Tangent bounds for a 2D quantum dot with 7 electrons (6 up, 1 down) at coupling 1

In the 2D continuum and in oscillator units, 7 electrons (6 up, 1 down) have H = Σ (pᵢ² + rᵢ²)/2 + Σ 1/rᵢⱼ, with 21 pairs. Bound the lowest energy E.

Final and intermediate bounds are rounded outwards (lower ones down, upper ones up), with their coefficients rounded in the safe direction. Gaps come from the printed bounds.

1. No repulsion. The shells hold 1, 2, 3 up and 1 down, with eight quanta in all, so E ≥ 8 + 7 = 15.

2. One tangent. 1/r is convex in r², so 1/r ≥ 3/(2d) − r²/(2d³) for any d > 0, which leaves a solvable oscillator. The sum of rᵢⱼ² is the particle number times the sum of squared distances from the centre of mass, so only the relative modes soften, to a frequency Ω. Here Ω² = 1 − 7/d³ and the constant is 31.5/d. Filling shells, the relative modes give at least 14Ω. At and near the optimized d:
d = 2.3: Ω = √(1 − 7/2.3³) ≥ 0.6516 and E ≥ 1 + 14·0.6516 + 31.5/2.3 ≥ 23.818
d = 2.5: Ω = √(1 − 7/2.5³) ≥ 0.7429 and E ≥ 1 + 14·0.7429 + 31.5/2.5 ≥ 24.000
d = 3.1: Ω = √(1 − 7/3.1³) ≥ 0.8746 and E ≥ 1 + 14·0.8746 + 31.5/3.1 ≥ 23.405

3. A tangent for each kind of pair. Take d = 2.2 for the six ↑↓ pairs and 2.6 for the 15 ↑↑ pairs.
The ↑ and ↓ clouds oscillate against each other at √(1 − 7/2.2³) ≥ 0.5853.
Within ↑ there are at least 13 quanta with zero-point motion, at √(1 − 6/2.6³ − 1/2.2³) ≥ 0.7514.
E ≥ 1 + 0.5853 + 13·0.7514 + 9/2.2 + 22.5/2.6 ≥ 24.098.

4. A determinant. Fill the unit oscillator's orbitals, labelled by right and left circular quanta: (0,0) (1,0) (0,1) (2,0) (1,1) (0,2) for spin up; (0,0) for spin down. The pair distribution follows from the form factors ⟨a|e^(ik·r)|b⟩, quoted without e^(−x/2), where x = k²/2. Each mode contributes the Laguerre polynomial Lₙ(y) on the diagonal, and the squared modulus (m!/n!)y^(n−m)[Lₘ^(n−m)(y)]² between m < n quanta, with y = x/2.
The diagonal form factors sum to 7 − 4x + x²/2, whose square is 49 − 56x + 23x² − 4x³ + x⁴/4.
Exchange removes the sum of all squared moduli, 6 + 4x² − x³ + x⁴/4 (spin up) and 1 (spin down).
Halving the rest, Σ⟨e^(ik·rᵢⱼ)⟩ = (21 − 28x + 19x²/2 − 3x³/2)e^(−x). By Fourier transformation, xʲe^(−x) adds to ⟨rˢ⟩ the Gaussian's value times (−s/2)(1 − s/2)…(j − 1 − s/2).
In Σ⟨1/rᵢⱼ⟩ the powers of x count as 1, 1/2, 3/4, 15/8 times √(π/2), which gives (21 − 14 + 57/8 − 45/16)·√(π/2) ≤ 14.179.
No particle can lose a quantum, so the centre of mass is in its ground state, and the relative motion has the oscillator energy 8 + 6 = 14, half of it kinetic.

5. The upper bound. Stretching only the relative coordinates by t gives ⟨H⟩ ≤ 1 + 7/t² + 7t² + 14.179/t. At t = 1.22, E ≤ 27.744.

Result: 24.098 ≤ E ≤ 27.744. Relative to the trial energy's rise above step 1, 12.744, the gaps are 29.4% (one tangent) and 28.6% (tangents by spin). The trial state's pairs have an rms distance of 1.22·√(7·14/21) ≈ 2.64 and a mean 1/r of 0.553, where step 2's tangent at d = 2.5 credits them with 0.377.

The single tangent and the same determinant at other couplings, with gaps relative to the upper bound's rise above 15:
Coupling 0.2: 16.9115 ≤ 1 + 14·√(1 − 1.4/2.23³) + 6.3/2.23 ≤ E ≤ 1 + 7(1.05² + 1/1.05²) + 2.8358/1.05 ≤ 17.7675, a gap of 30.9%
Coupling 0.6: 20.556 ≤ 1 + 14·√(1 − 4.2/2.4³) + 18.9/2.4 ≤ E ≤ 1 + 7(1.14² + 1/1.14²) + 8.5074/1.14 ≤ 22.947, a gap of 30.1%
Coupling 1.5: 28.072 ≤ 1 + 14·√(1 − 10.5/2.65³) + 47.25/2.65 ≤ E ≤ 1 + 7(1.32² + 1/1.32²) + 21.2685/1.32 ≤ 33.327, a gap of 28.7%
Coupling 2.5: 35.595 ≤ 1 + 14·√(1 − 17.5/2.9³) + 78.75/2.9 ≤ E ≤ 1 + 7(1.48² + 1/1.48²) + 35.4475/1.48 ≤ 43.480, a gap of 27.7%
Coupling 5: 52.03 ≤ 1 + 14·√(1 − 35/3.46³) + 157.5/3.46 ≤ E ≤ 1 + 7(1.8² + 1/1.8²) + 70.895/1.8 ≤ 65.23, a gap of 26.3%

Second case. 7 electrons (6 up, 1 down) have H = Σ (pᵢ² + rᵢ²)/2 + Σ 8/rᵢⱼ, with 21 pairs.

1. No repulsion. As in the last case.

2. One tangent. Here Ω² = 1 − 56/d³ and the constant is 252/d. Filling shells, the relative modes give at least 14Ω. At and near the optimized d:
d = 3.95: Ω = √(1 − 56/3.95³) ≥ 0.3022 and E ≥ 1 + 14·0.3022 + 252/3.95 ≥ 69.02
d = 4.9: Ω = √(1 − 56/4.9³) ≥ 0.7238 and E ≥ 1 + 14·0.7238 + 252/4.9 ≥ 62.56

3. A tangent for each kind of pair. Take d = 3.85 for the six ↑↓ pairs and 4 for the 15 ↑↑ pairs.
The ↑ and ↓ clouds oscillate against each other at √(1 − 56/3.85³) ≥ 0.1367.
Within ↑ there are at least 13 quanta with zero-point motion, at √(1 − 48/4³ − 8/3.85³) ≥ 0.3313.
E ≥ 1 + 0.1367 + 13·0.3313 + 72/3.85 + 180/4 ≥ 69.14.

4. A determinant. As in the last case.

5. The upper bound. Stretching only the relative coordinates by t gives ⟨H⟩ ≤ 1 + 7/t² + 7t² + 113.44/t. At t = 2.05, E ≤ 87.42.

Result: 69.14 ≤ E ≤ 87.42. Relative to the trial energy's rise above step 1, 72.42, the gaps are 25.4% (one tangent) and 25.2% (tangents by spin). The trial state's pairs have an rms distance of 2.05·√(7·14/21) ≈ 4.43 and a mean 1/r of 0.329, where step 2's tangent at d = 3.95 credits them with 0.221.

The single tangent and the same determinant at other couplings, with gaps relative to the upper bound's rise above 15:
Coupling 1.6: 28.857 ≤ 1 + 14·√(1 − 11.2/2.7³) + 50.4/2.7 ≤ E ≤ 1 + 7(1.33² + 1/1.33²) + 22.6864/1.33 ≤ 34.398, a gap of 28.6%
Coupling 4.8: 50.80 ≤ 1 + 14·√(1 − 33.6/3.4³) + 151.2/3.4 ≤ E ≤ 1 + 7(1.76² + 1/1.76²) + 68.0592/1.76 ≤ 63.62, a gap of 26.4%
Coupling 12: 88.98 ≤ 1 + 14·√(1 − 84/4.46³) + 378/4.46 ≤ E ≤ 1 + 7(2.3² + 1/2.3²) + 170.148/2.3 ≤ 113.34, a gap of 24.8%
Coupling 20: 123.52 ≤ 1 + 14·√(1 − 140/5.24³) + 630/5.24 ≤ E ≤ 1 + 7(2.7² + 1/2.7²) + 283.58/2.7 ≤ 158.02, a gap of 24.1%
Coupling 40: 194.3 ≤ 1 + 14·√(1 − 280/6.57³) + 1260/6.57 ≤ E ≤ 1 + 7(3.4² + 1/3.4²) + 567.16/3.4 ≤ 249.4, a gap of 23.5%